The magnetization curve of a spin-(½, ½, 1, 1) Heisenberg branched chain with four sites and one pendant spin per cell

Each cell n ∈ ℤ has spins aₙ, bₙ, cₙ and dₙ of lengths ½, ½, 1 and 1 (ħ = 1), and

H = H₀ − h Sᶻ_total, with H₀ = Σₙ [aₙ·bₙ + aₙ·aₙ₊₁ + bₙ·cₙ + cₙ·dₙ].

Bound M, the ground state's Sᶻ per cell, for h ≥ 0.

Bounds on energies, M and h are rounded outwards (lower ones down, upper ones up). Widths come from the printed bounds.

Let e(h) be the ground-state energy per cell. At h = 2.75, the translates of

K = a₁·b₁ + a₁·a₂ + b₁·c₁ + c₁·d₁ − 1.75 aᶻ₁ − aᶻ₂ − 2.75 bᶻ₁ − 2.75 cᶻ₁ − 2.75 dᶻ₁

add up to H. The lowest sectors of K begin at −4.773 for total Sᶻ = ½ (18 states), −5.984 for 3/2 (12), −6.317 for 5/2 (5) and −6.25 for 7/2 (1). So e(2.75) ≥ −6.317.

Below, L ≤ e comes in the same way from clusters of up to seven spins, with the best added operator that cancels between translates. These are separate certificates, which are not printed, and L(2.75) = −6.3 improves on the bound from K. A matrix-product state with ⟨H₀⟩ ≤ ε and magnetization m (both rounded safely) gives e ≤ U = ε − hm, rounded up. Reversing all spins shows that M ≥ 0 for h > 0. A ground state at h is a trial state at h′, so (h′ − h)M ≤ U(h) − L(h′), and the best h′ on each side gives the last column. A cluster certificate proves M = 3 for h > 2.846.

h | ε | m | U | L | proved M
0 | −3.186 | 0 | −3.186 | −3.379 | within ±0.61
0.25 | −3.1406 | 0.2508 | −3.2033 | −3.44 | 0 to 0.73
0.5 | −3.0663 | 0.4632 | −3.2979 | −3.563 | 0 to 0.81
0.75 | −3.0217 | 0.5361 | −3.4237 | −3.688 | 0.05 to 0.92
1 | −2.9665 | 0.5989 | −3.5654 | −3.813 | 0.18 to 1.09
1.25 | −2.8333 | 0.715 | −3.727 | −3.939 | 0.28 to 1.48
1.5 | −2.3179 | 1.0858 | −3.9466 | −4.107 | 0.40 to 1.70
1.75 | −1.4977 | 1.5974 | −4.2931 | −4.463 | 0.74 to 1.86
2 | −1.2241 | 1.7442 | −4.7125 | −4.838 | 1.21 to 2.00
2.25 | −0.6704 | 2 | −5.1704 | −5.221 | 1.41 to 2.17
2.5 | −0.6704 | 2 | −5.6704 | −5.712 | 1.79 to 2.52
2.75 | 1.3551 | 2.7703 | −6.2632 | −6.3 | 2.20 to 2.95
3 | 2 | 3 | −7 | −7 | 3

The trial states stay at m ≈ 2 (2/3 of saturation) from h = 2.25 to 2.5, but with U − L up to 0.0506 there, M is held only loosely. The trial state at h = 2.25 has, averaged over n, ⟨aᶻₙ⟩ = 0.391, ⟨bᶻₙ⟩ = 0.230, ⟨cᶻₙ⟩ = 0.547, ⟨dᶻₙ⟩ = 0.832, ⟨aₙ·bₙ⟩ = −0.084, ⟨aₙ·aₙ₊₁⟩ = 0.072, ⟨bₙ·cₙ⟩ = −0.487 and ⟨cₙ·dₙ⟩ = −0.172.

At h = 2.5, the rows 2.25 and 2.75 give (−5.221 + 5.6704)/0.25 ≤ M ≤ (−5.6704 + 6.3)/0.25. That interval depends on the cluster (a run of sites in the order a₁, b₁, c₁, d₁, a₂, …) as follows. The row a₁…a₂ beats the −6.317 of K on the same cluster, because K has only simple weights and no other added operator.

best of up to three clusters of each length, by the sum of both L | L(2.25) | L(2.75) | M(2.5) | width, as a part of saturation | time
a₁…a₂ | −5.227 | −6.315 | 1.77 to 2.58 | 27% | 0.2 s
a₁…b₂ | −5.226 | −6.306 | 1.77 to 2.55 | 26% | 0.2 s
first table (up to 7 spins) | −5.221 | −6.3 | 1.79 to 2.52 | 24% | 0.9 s

The rounded table can't prove an exactly flat plateau, but it limits how wide one can be. A state of magnetization M has ⟨H₀⟩ ≥ L + hM for every row of the first table. To be a ground state it must lie at or below every trial energy, which is possible only between the fields listed here for chosen values of M.

M | ⟨H₀⟩ ≥ | lowest h | highest h
0 | −3.379 | 0 | (−3.0217 + 3.379)/0.5361 ≤ 0.67
1 | −2.607 | (−2.607 + 2.9665)/(1 − 0.5989) ≥ 0.89 | (−1.4977 + 2.607)/(1.5974 − 1) ≤ 1.86
2 | −0.712 | (−0.712 + 1.2241)/(2 − 1.7442) ≥ 2.00 | (1.3551 + 0.712)/(2.7703 − 2) ≤ 2.69